Ising model on the hcp lattice, with J₁, J₁′, J₄, W and h

The infinite hcp lattice consists of the integer points (x, y, z) with x − y ≡ 0 mod 3 for even z and x − y ≡ 1 mod 3 for odd z, with metric R² = x² + xy + y² + 2z². Each site has a spin σ = ±1, and H = Σ J σᵢσⱼ + Σ W σᵢσⱼσₖ − Σ h σᵢ, counting each pair once, with couplings labelled by symmetry class. W acts on every image of the right triangle (0,0,0), (1,1,0), (0,2,1) (12 per site).

class | R² | example | pairs per site
1 | 3 | (0,0,0) to (1,1,0), Δz = 0 | 3
1′ | 3 | (0,0,0) to (1,0,1), Δz = ±1 | 3
4 | 9 | (0,0,0) to (2,1,1), Δz = ±1 | 6

Bound the ground-state energy per site, E₀, for (J₁, J₁′, J₄, W, h) = (4, −1, 1, 1, 29), (5, −1, −3, 1, 34), (12, 11, 1, 1, 99), (12, −4, 3, −1, 7) and (8, 3, −7, 4, 28).

With spatial averages M = ⟨σ⟩, C = ⟨σᵢσⱼ⟩ and T = ⟨σᵢσⱼσₖ⟩, the energy per site is E = 3J₁C₁ + 3J₁′C₁′ + 6J₄C₄ + 12WT − hM. An inequality that holds in every state of a small cluster can be averaged over all the cluster's symmetry images. That makes it a linear constraint on these moments in any configuration, periodic or not. Below, a, b, c, … are the values on a cluster's sites, in order, and brackets give the classes of their pairs. Each step adds a constraint that the last optimum violates, and minimizes E again. The steps were picked from a wider search, with the final certificate known.

For (4, −1, 1, 1, 29), E = −29M + 12C₁ − 3C₁′ + 6C₄ + 12T. Term by term, E ≥ −62 at the moments (M, C₁, C₁′, C₄, T) = (1, −1, 1, −1, −1).
On the pair a (0,0,0), b (1,1,0) [in class 1], L₁ = ⟨(1−a)(1−b)⟩ = 1 − 2M + C₁ ≥ 0. It was −2 at the last optimum; now linear programming gives E ≥ −38 at (1, 1, 1, −1, −1).
On (0,0,0), (2,1,1) [in class 4], L₂ = ⟨(1−a)(1−b)⟩ = 1 − 2M + C₄ ≥ 0. It was −2; now E ≥ −33 at (0, −1, 1, −1, −1).
On the equilateral triangle a (0,0,0), b (1,1,0), c (1,0,1) [ab in class 1; ac, bc in 1′], ⟨(a+b−c)²⟩ = 3 + 2C₁ − 4C₁′ ≥ 1, as the sum is odd, so L₃ = 1 + C₁ − 2C₁′ ≥ 0. It was −2; now E ≥ −30 at (0, −1, 0, −1, −1).
On (0,0,0), (1,1,0), (−1,2,0) [all pairs in class 1], (a+b+c)² ≥ 1 gives L₄ = 1 + 3C₁ ≥ 0. It was −2; now E ≥ −86/3 at (1/3, −1/3, 1/3, −1/3, −1).
On (0,0,0), (1,1,0), (0,2,1) [bc in class 1′; abc in T], ⟨(1−a)(1−b)(1+c) + (1−a)(1+b)(1−c)⟩ = 2 − 2M − 2C₁′ + 2T, so L₅ = 1 − M − C₁′ + T ≥ 0. It was −2/3; now E ≥ −80/3 at (1/3, −1/3, −1/3, −1/3, −1).
On a (0,0,0), b (−1,2,0), c (1,0,1), d (2,1,1), e (0,2,1), add these lines, whose means follow the arrows:
  −(c + e) − 3(a + b) − 4d → −12M
  2(ab + cd + de) → 6C₁
  2(ad + bd) → 4C₄
  abc + abe + ace + bce → 4T
Over 2⁵ states the least sum is −6, so L₆ = 3 − 6M + 3C₁ + 2C₄ + 2T ≥ 0. It was −8/3; now E ≥ −20 at (1, 1, −1, 1, −1).
On the regular octahedron a (0,0,0), b (1,1,0), c (−1,2,0), d (1,0,1), e (−1,1,1), f (0,2,1), add:
  −10(a + b + c + d + e + f) → −60M
  −2(ab + ac + bc + de + df + ef) → −12C₁
  −2(ad + ae + bd + bf + ce + cf) → −12C₁′
  7(abe + abf + acd + acf + adf + aef + bcd + bce + bde + bef + cde + cdf) → 84T
Over 2⁶ states the least sum is −48, so L₇ = 4 − 5M − C₁ − C₁′ + 7T ≥ 0. It was −8; now E ≥ −50/3 at (1/3, −1/3, 1/3, 1/3, −1/3).
On the regular tetrahedron a (2,−1,0), b (0,0,0), c (1,1,0), d (1,0,1) [ab, ac, bc in 1; ad, bd, cd in 1′], ⟨(a+b+c−d−1)²⟩ = 5 − 4M + 6C₁ − 6C₁′ ≥ 1, so L₈ = 2 − 2M + 3C₁ − 3C₁′ ≥ 0. It was −2/3; now E ≥ −33/2 at (1/2, 0, 1/3, 1/6, −1/6).
The certificate is E + 33/2 = (23/8)L₁ + (13/8)L₅ + 3L₆ + (5/8)L₇ + (1/4)L₈, in which no term is negative. From above, a search of periodic cells suggests σ = −1 only where x + y + 4z ≡ 0, 3 mod 8 (16-site cell). Per cell 24 of 48, 16 of 48 and 40 of 96 pairs are antiparallel, which matches the optimum, so E₀ = −33/2.
Relative to the ordering energy (a uniformly random configuration’s energy minus this one’s), 33/2, the gap went 276%, 130%, 100%, 82%, 74%, 62%, 21%, 1.0%, 0, and dropping one constraint reopens it to 14% (L₁), 0.59% (L₅), 24% (L₆), 21% (L₇) or 1.0% (L₈). The simpler choice of σ = −1 only where 2x − 4y + 7z ≡ 0, 1, 2, 3, 6, 11 mod 14 (14-site cell) has moments (1/7, −1/7, 3/7, −3/7, −3/7), so the certificate's nonzero term is L₁ = 4/7, and it lies (23/8)·(4/7) = 23/14 above the lower bound.

For (5, −1, −3, 1, 34), E = −34M + 15C₁ − 3C₁′ − 18C₄ + 12T. With L₁ to L₈, E ≥ −820/21 at (1/3, −1/3, 1/9, 1, −23/63).
On (0,0,0), (−1,2,0), (2,1,1) [ab in 1; ac, bc in 4], (a+b−c)² ≥ 1 gives L₉ = 1 + C₁ − 2C₄ ≥ 0. It was −4/3; now E ≥ −34 at (1, 1, 1/3, 1, 1/3).
On (0,0,0), (1,0,1) [in class 1′], L₁₀ = ⟨(1−a)(1−b)⟩ = 1 − 2M + C₁′ ≥ 0. It was −2/3; now E ≥ −92/3 at (2/3, 1/3, 1/3, 2/3, 0).
The certificate is E + 92/3 = (20/3)L₁ + (22/3)L₅ + (2/3)L₇ + 9L₉ + 5L₁₀. Take σ = −1 only where 4x − y ≡ 0, 7 mod 18 (12-site cell). Per cell 12 of 36, 12 of 36 and 12 of 72 pairs are antiparallel, which matches the optimum, so E₀ = −92/3.
Relative to the ordering energy, 92/3, the gap went 27%, 11%, 0, and dropping one constraint reopens it to 5.1% (L₁), 14% (L₅), 4.3% (L₇), 27% (L₉) or 11% (L₁₀). As C₁ = 1/3 + (7/6)L₁ − (7/6)L₅ + (1/6)L₇ − L₁₀, any configuration within ε of E₀ has 1/3 − (1/5)ε ≤ C₁ ≤ 1/3 + (1/4)ε.

For (12, 11, 1, 1, 99), E = −99M + 36C₁ + 33C₁′ + 6C₄ + 12T. With L₁ to L₁₀, E ≥ −407/7 at (2/7, −1/3, −3/7, 1/3, −10/21).
On the sites of L₃, (a+b+c)² ≥ 1 gives L₁₁ = 1 + C₁ + 2C₁′ ≥ 0. It was −4/21; now E ≥ −58 at (1/3, −1/3, −1/3, 1/3, −1/3).
On the sites of L₈, ⟨(a+b+c+d−1)²⟩ = 5 − 8M + 6C₁ + 6C₁′ ≥ 1, so L₁₂ = 2 − 4M + 3C₁ + 3C₁′ ≥ 0. It was −4/3; now E ≥ −711/14 at (1/2, 0, 0, 3/14, −3/14).
On a (0,0,0), b (1,1,0), c (1,0,1), d (2,1,1), e (0,2,1), add:
  −2(a + e) − 3(b + c) − 4d → −14M
  2(cd + de) + ab + ce → 6C₁
  2(bc + bd) + ac + be → 6C₁′
  2ad → 2C₄
  abe + ace → 2T
Over 2⁵ states the least sum is −6, so L₁₃ = 3 − 7M + 3C₁ + 3C₁′ + C₄ + T ≥ 0. It was −1/2; now E ≥ −804/17 at (9/17, 1/17, 1/17, 9/17, −3/17).
On the sites of L₇, add:
  −6(a + b + c + d + e + f) → −36M
  2(ab + ac + bc + de + df + ef) → 12C₁
  2(ad + ae + bd + bf + ce + cf) → 12C₁′
  abe + abf + acd + acf + adf + aef + bcd + bce + bde + bef + cde + cdf → 12T
Over 2⁶ states the least sum is −16, so L₁₄ = 4 − 9M + 3C₁ + 3C₁′ + 3T ≥ 0. It was −16/17; now E ≥ −91/2 at (1/2, 0, 0, 1/3, 1/6).
The certificate is E + 91/2 = (87/8)L₁ + (63/8)L₁₀ + (3/8)L₁₂ + 6L₁₃ + 2L₁₄. Take σ = −1 only where y + 2z ≡ 0 mod 4 (8-site cell). Per cell 12 of 24, 12 of 24 and 16 of 48 pairs are antiparallel, which matches the optimum, so E₀ = −91/2.
Relative to the ordering energy, 91/2, the gap went 28%, 27%, 12%, 3.9%, 0, and dropping one constraint reopens it to 6.4% (L₁), 23% (L₁₀), 0.22% (L₁₂), 4.4% (L₁₃) or 3.9% (L₁₄). As T = 1/6 − (5/8)L₁ − (5/8)L₁₀ − (1/8)L₁₂ + (1/3)L₁₄, any configuration within ε of E₀ has 1/6 − (1/3)ε ≤ T ≤ 1/6 + (1/6)ε.

For (12, −4, 3, −1, 7), E = −7M + 36C₁ − 12C₁′ + 18C₄ − 12T. With L₁ to L₁₄, E ≥ −46 at (0, −1/3, 1/3, −1, 1).
On the sites of L₉, (a+b+c)² ≥ 1 gives L₁₅ = 1 + C₁ + 2C₄ ≥ 0. It was −4/3; now E ≥ −34 at (0, −1/3, 1/3, −1/3, 1).
On (0,0,0), (1,1,0), (0,2,1) [ab in class 1; abc in T], ⟨(1−a)(1−b)(1−c) + (1+a)(1+b)(1−c)⟩ = 2 − 2M + 2C₁ − 2T, so L₁₆ = 1 − M + C₁ − T ≥ 0. It was −1/3; now E ≥ −95/3 at (−1/3, −1/3, 1/3, −1/3, 1).
On the sites of L₅, ⟨(1+a)(1−b)(1+c) + (1+a)(1+b)(1−c)⟩ = 2 + 2M − 2C₁′ − 2T, so L₁₇ = 1 + M − C₁′ − T ≥ 0. It was −2/3; now E ≥ −30 at (0, −1/3, 1/3, −1/3, 2/3).
On the tetrahedron a (0,0,0), b (1,1,0), c (−1,2,0), d (1,0,1), add:
  −(a + b) → −2M
  2ab + ac + bc → 4C₁
  −(ad + bd) → −2C₁′
  −(acd + bcd) → −2T
Over 2⁴ states the least sum is −2, so L₁₈ = 1 − M + 2C₁ − C₁′ − T ≥ 0. It was −2/3; now E ≥ −71/3 at (−1/3, −1/3, 1/3, −1/3, 1/3).
On a (1,−2,0), b (2,−1,0), c (0,0,0), d (3,0,0), e (1,1,0), f (−1,2,0), g (1,0,1), add:
  −2g → −2M
  2(bc + be + ce) + ab + ac + bd + cf + de + ef → 12C₁
  −(abg + acg + bdg + cfg + deg + efg) → −6T
Over 2⁷ states the least sum is −4, so L₁₉ = 2 − M + 6C₁ − 3T ≥ 0. It was −2/3; now E ≥ −155/7 at (−1/7, −1/7, 3/7, −3/7, 3/7).
The certificate is E + 155/7 = (24/7)L₃ + 9L₁₅ + (3/14)L₁₇ + (69/14)L₁₈ + (16/7)L₁₉. Take σ = +1 only where 2x − 4y + 7z ≡ 0, 1, 2, 3, 6, 11 mod 14 (14-site cell). Per cell 24 of 42, 12 of 42 and 60 of 84 pairs are antiparallel, which matches the optimum, so E₀ = −155/7.
Relative to the ordering energy, 155/7, the gap went 108%, 54%, 43%, 35%, 6.9%, 0, and dropping one constraint reopens it to 6.9% (L₃), 54% (L₁₅), 0.86% (L₁₇), 7.9% (L₁₈) or 6.9% (L₁₉). The simpler choice of σ = −1 only where y ≡ 0, 1 mod 4 (8-site cell) has moments (0, −1/3, 1/3, −1/3, 0), so the certificate's nonzero term is L₁₇ = 2/3, and it lies (3/14)·(2/3) = 1/7 above the lower bound.

For (8, 3, −7, 4, 28), E = −28M + 24C₁ + 9C₁′ − 42C₄ + 48T. With L₁ to L₁₉, E ≥ −899/15 at (−7/15, −1/3, −1/3, 1/3, −1).
On a (0,0,0), b (1,1,0), c (−1,2,0), d (1,0,1), e (0,2,1), add:
  −(a + c + d + e) → −4M
  2(abe + bcd) + acd + ace + ade + cde → 8T
Over 2⁵ states the least sum is −4, so L₂₀ = 1 − M + 2T ≥ 0. It was −8/15; now E ≥ −51 at (0, 1, −1, 1, −1/2).
On the sites of L₁₆, ⟨(1−a)(1+b)(1−c) + (1+a)(1−b)(1−c)⟩ = 2 − 2M − 2C₁ + 2T, so L₂₁ = 1 − M − C₁ + T ≥ 0. It was −1/2; now E ≥ −355/7 at (1/7, 3/7, −5/7, 5/7, −3/7).
On the sites of L₂₀, add:
  −(d + e) − 2b → −4M
  2de + ab + bc → 4C₁
  ad + bd + be + ce → 4C₁′
  2(acd + ace) + abe + ade + bcd + cde → 8T
Over 2⁵ states the least sum is −4, so L₂₂ = 1 − M + C₁ + C₁′ + 2T ≥ 0. It was −2/7; now E ≥ −145/3 at (1/3, 1/3, −1/3, 2/3, −1/3).
On a (2,−1,0), b (0,0,0), c (3,0,0), d (1,1,0), e (−1,2,0), f (2,2,0), g (0,3,0), k (3,−1,1), l (1,0,1), m (−1,1,1), o (2,1,1), p (0,2,1), r (1,3,1), add:
  −2(k + m + r) − 4(l + o + p) − 12d → −30M
  2(lo + lp + op) → 6C₁
  2(dl + do + dp) + ak + al + bl + bm + ck + co + em + ep + fo + fr + gp + gr → 18C₁′
  −4(am + ap + bk + bo + cp + cr + eo + er + fk + fl + gl + gm) → −48C₄
  5(dkl + dko + dlm + dmp + dor + dpr) + 2(acl + aco + bel + bep + fgo + fgp) + ako + alo + blp + bmp + ckl + clo + elm + elp + fop + fpr + gop + gor → 54T
Over 2¹³ states the least sum is −48, so L₂₃ = 8 − 5M + C₁ + 3C₁′ − 8C₄ + 9T ≥ 0. It was −8/3; now E ≥ −137/3 at (1/3, −1/9, 1/9, 4/9, −1/3).
The certificate is E + 137/3 = 17L₉ + (7/15)L₁₄ + (71/5)L₂₀ + (23/5)L₂₂ + L₂₃. Take σ = −1 only where 4x − y ≡ 0, 1, 7, 12 mod 18 (12-site cell). Per cell 20 of 36, 16 of 36 and 20 of 72 pairs are antiparallel, which matches the optimum, so E₀ = −137/3.
Relative to the ordering energy, 137/3, the gap went 31%, 12%, 11%, 5.8%, 0, and dropping one constraint reopens it to 11% (L₉), 2.2% (L₂₀), 4.8% (L₂₂) or 5.8% (L₂₃). Dropping just L₁₄ costs nothing. For general couplings the multipliers are 2J₁ − 2J₁′ − J₄ on L₉, (J₁ − J₁′ + J₄ − 24W + 4h)/30 on L₁₄, (4J₁ − 19J₁′ + 4J₄ + 24W + h)/5 on L₂₀, (7J₁ + 8J₁′ + 7J₄ + 12W − 2h)/5 on L₂₂ and (J₁′ − J₁ − J₄)/2 on L₂₃. Varying J₁′ alone, the proof holds for 1 ≤ J₁′ ≤ 128/19.

The searches whose results were kept took 2 s.